Josephson array at offset charge 1/5 on the checkerboard lattice: moment bootstrap

On the infinite checkerboard lattice (a square lattice with both diagonals in every second square), each site has a phase θ and an integer charge n = −i∂/∂θ. A site has 4 square bonds and 2 diagonal bonds. With ν = n − 1/5 and θ_ij = θ_i − θ_j,
H = ½ Σ ν_i² − (1/3) Σ_square cos θ_ij − (1/3) Σ_diagonal cos θ_ij.
Bound the ground-state energy per site, e.

Bounds and proved ranges are rounded outwards (lower ends down, upper ends up). Gaps come from the rounded bounds.

A first lower bound is an uncertainty relation. Let C + iS = (1/3) Σ_square exp i(θ − θ_j) + (1/3) Σ_diagonal exp i(θ − θ_j) around a site, so that C² + S² ≤ 4. For A = ν − i(0.4)S, A†A ≥ 0 reads ν² ≥ 0.4C − 0.16S². A site's energy is at least ½ν² − ½C ≥ 0.08C² − 0.3C − 0.32, so e ≥ −0.60125. Using instead ν² ≥ 0.04 and C ≤ 2 gives −0.98.

Trial states give the upper bounds −0.3560 from a mean-field product with ⟨n⟩ = 0.19 and |⟨exp iθ⟩| = 0.79; −0.3640 from a product of clusters of 4 sites.

The bootstrap works with the moments of a large periodic lattice's ground state, which stays a ground state when averaged over the space group, complex conjugation and the global phase. Let 1 be a neighbour of site 0 across a square bond and 2 be a neighbour across a diagonal bond, with a prime for another such neighbour, and average over the choices. Products are Weyl-ordered. Then
e = ½⟨ν²⟩ − (2/3)⟨cos(θ₀ − θ₁)⟩ − (1/3)⟨cos(θ₀ − θ₂)⟩.
Minimizing this under constraints that the ground state obeys gives a lower bound. For any operators O, the matrix ⟨O†O′⟩ is positive (positivity), and ⟨[H, O]⟩ = 0 (stationarity). As no O can lower the energy, the matrix G(O, O′) = ½⟨O†[H, O′] + O′†[H, O]⟩ is positive too (stability). For example,
⟨[H, ν₀ exp i(θ₀ − θ₁)]⟩ = −1/6 − ½⟨cos(θ₁ − θ₁′)⟩ − (1/3)⟨cos(θ₁ − θ₂)⟩ − ⟨ν₀ν₁ cos(θ₀ − θ₁)⟩ + ⟨ν₀² cos(θ₀ − θ₁)⟩ + (1/6)⟨cos(2θ₀ − 2θ₁)⟩ + ½⟨cos(2θ₀ − θ₁ − θ₁′)⟩ + (1/3)⟨cos(2θ₀ − θ₁ − θ₂)⟩ = 0
⟨[H, ν₀ exp i(θ₀ − θ₂)]⟩ = −1/6 − (2/3)⟨cos(θ₁ − θ₂)⟩ − (1/6)⟨cos(θ₂ − θ₂′)⟩ − ⟨ν₀ν₂ cos(θ₀ − θ₂)⟩ + ⟨ν₀² cos(θ₀ − θ₂)⟩ + (1/6)⟨cos(2θ₀ − 2θ₂)⟩ + (2/3)⟨cos(2θ₀ − θ₁ − θ₂)⟩ + (1/6)⟨cos(2θ₀ − θ₂ − θ₂′)⟩ = 0
G(exp(iθ), exp(iθ)) = 1/2 + ⟨ν⟩
G(exp(−iθ), exp(−iθ)) = 1/2 − ⟨ν⟩
G(exp i(θ₀ − θ₁), exp i(θ₀ − θ₁)) = 1

The first rung is positivity for the operators 1, ν₀, and ν_j and exp ±iθ_0j for the 6 neighbours j of site 0. Later rungs add stationarity and stability, which grow with the moments in use, and these groups of operators (not counting any that the first rung has):
phases (23 operators): exp iθ within two steps
two-step (62 operators): exp iθ_ik for two-step paths ijk that contain site 0
doubles (12 operators): exp 2iθ_ij on bonds at site 0
kicks (76 operators): exp iθ_i times 1, ν_i, ν_j or exp iθ_ij, and adjoints, on the same bonds
currents (24 operators): ν_i exp ±iθ_ij there
integers: ⟨O†N(N − 1)O′⟩ is positive for phase factors O, as N = n₀ or n₀ + n_j is a whole number
Each dual certificate is checked in interval arithmetic. Its residual is controlled by a priori bounds from ⟨ν²⟩ ≤ 2.1, which holds because e is at most the energy of n = 0.

Each row keeps the earlier constraints. Where there was a choice, the first column shows the gap that each candidate would leave, and the best was taken. Gaps to −0.3640 are relative to the best trial state's gain over the state n = 0, which is 0.02 + 0.3640 = 0.3840.
gap if added | added | moments | largest matrix | e ≥ | gap | seconds (other candidates excluded)
– | first rung | 31 | 20 | −0.4764 | 29% | 0.01
phases 29%, two-step 23%, doubles 19%, kicks 15%, currents 15%, integers 29%, stationarity 29%, stability 29% | kicks | 124 | 38 | −0.4224 | 15% | 0.05
phases 15%, two-step 14%, doubles 15%, currents 15%, integers 15%, stationarity 15%, stability 15% | two-step | 335 | 82 | −0.4164 | 14% | 0.2
phases 13%, doubles 14%, currents 11%, integers 14%, stationarity 13%, stability 14% | currents | 463 | 106 | −0.4075 | 11% | 0.4
phases 11%, doubles 10%, integers 11%, stationarity 11%, stability 11% | doubles | 553 | 118 | −0.4024 | 10% | 0.6
phases 10%, integers 10%, stationarity 9.9%, stability 10% | stationarity | 553 | 118 | −0.4022 | 9.9% | 0.9
phases 9.9%, integers 9.9%, stability 9.9% | integers | 1610 | 118 | −0.4020 | 9.9% | 2
phases 9.9%, stability 9.9% | phases | 1610 | 118 | −0.4020 | 9.9% | 3
– | stability | 1792 | 118 | −0.4020 | 9.9% | 4
The last rung has 82 stationarity equations. Its gap is 13% without two-step, 13% without currents, 10% without doubles, 10% without stationarity and still 9.9% without any one of integers, phases, stability or kicks.

Some optimal moments of the first and last rungs follow. They are uncertified, and quantities at an optimum use their unrounded values. Extremizing a moment on the last rung, with the energy held below the best trial state's, proves a range for it. A dash marks a first-rung moment that isn't in e.
moment | first rung | last rung | proved range
⟨ν⟩ | – | −0.01 | −0.13 to 0.15
⟨ν²⟩ | 0.40 | 0.51 | 0.42 to 0.68
⟨cos(θ₀ − θ₁)⟩ | 0.67 | 0.66 | 0.56 to 0.71
⟨cos(θ₀ − θ₂)⟩ | 0.67 | 0.66 | 0.54 to 0.72
⟨ν₀ν₁⟩ | – | −0.07 | −0.19 to 0.03
⟨cos(2θ₀ − 2θ₁)⟩ | – | 0.19 | 0.09 to 0.25
The mean charge ⟨n⟩ = ⟨ν⟩ + 1/5 is strictly between 0 and 1, which excludes a Mott insulator of integer filling. In all, −0.4020 ≤ e ≤ −0.3640. Fitted to the last rung's moments, the operator A ≈ ν₀ + 0.0092 − 0.28i Σ_square sin θ_0j − 0.28i Σ_diagonal sin θ_0j + 0.033i Σ_square sin 2θ_0j + 0.035i Σ_diagonal sin 2θ_0j has ⟨A†A⟩ = 0.0058 before rounding, against 0.51 for its first term alone, so its square is a nearly tight constraint.

With kicks, two-step, currents, doubles and stationarity added, at other Josephson couplings:
factor | e ≥ | trial state's e | ⟨ν⟩
1/4 | −0.018 | 0.010 | −0.24 to 0.24
1/2 | −0.111 | −0.077 | −0.26 to 0.26
2 | −1.117 | −1.075 | −0.29 to 0.29
4 | −2.717 | −2.647 | −0.38 to 0.38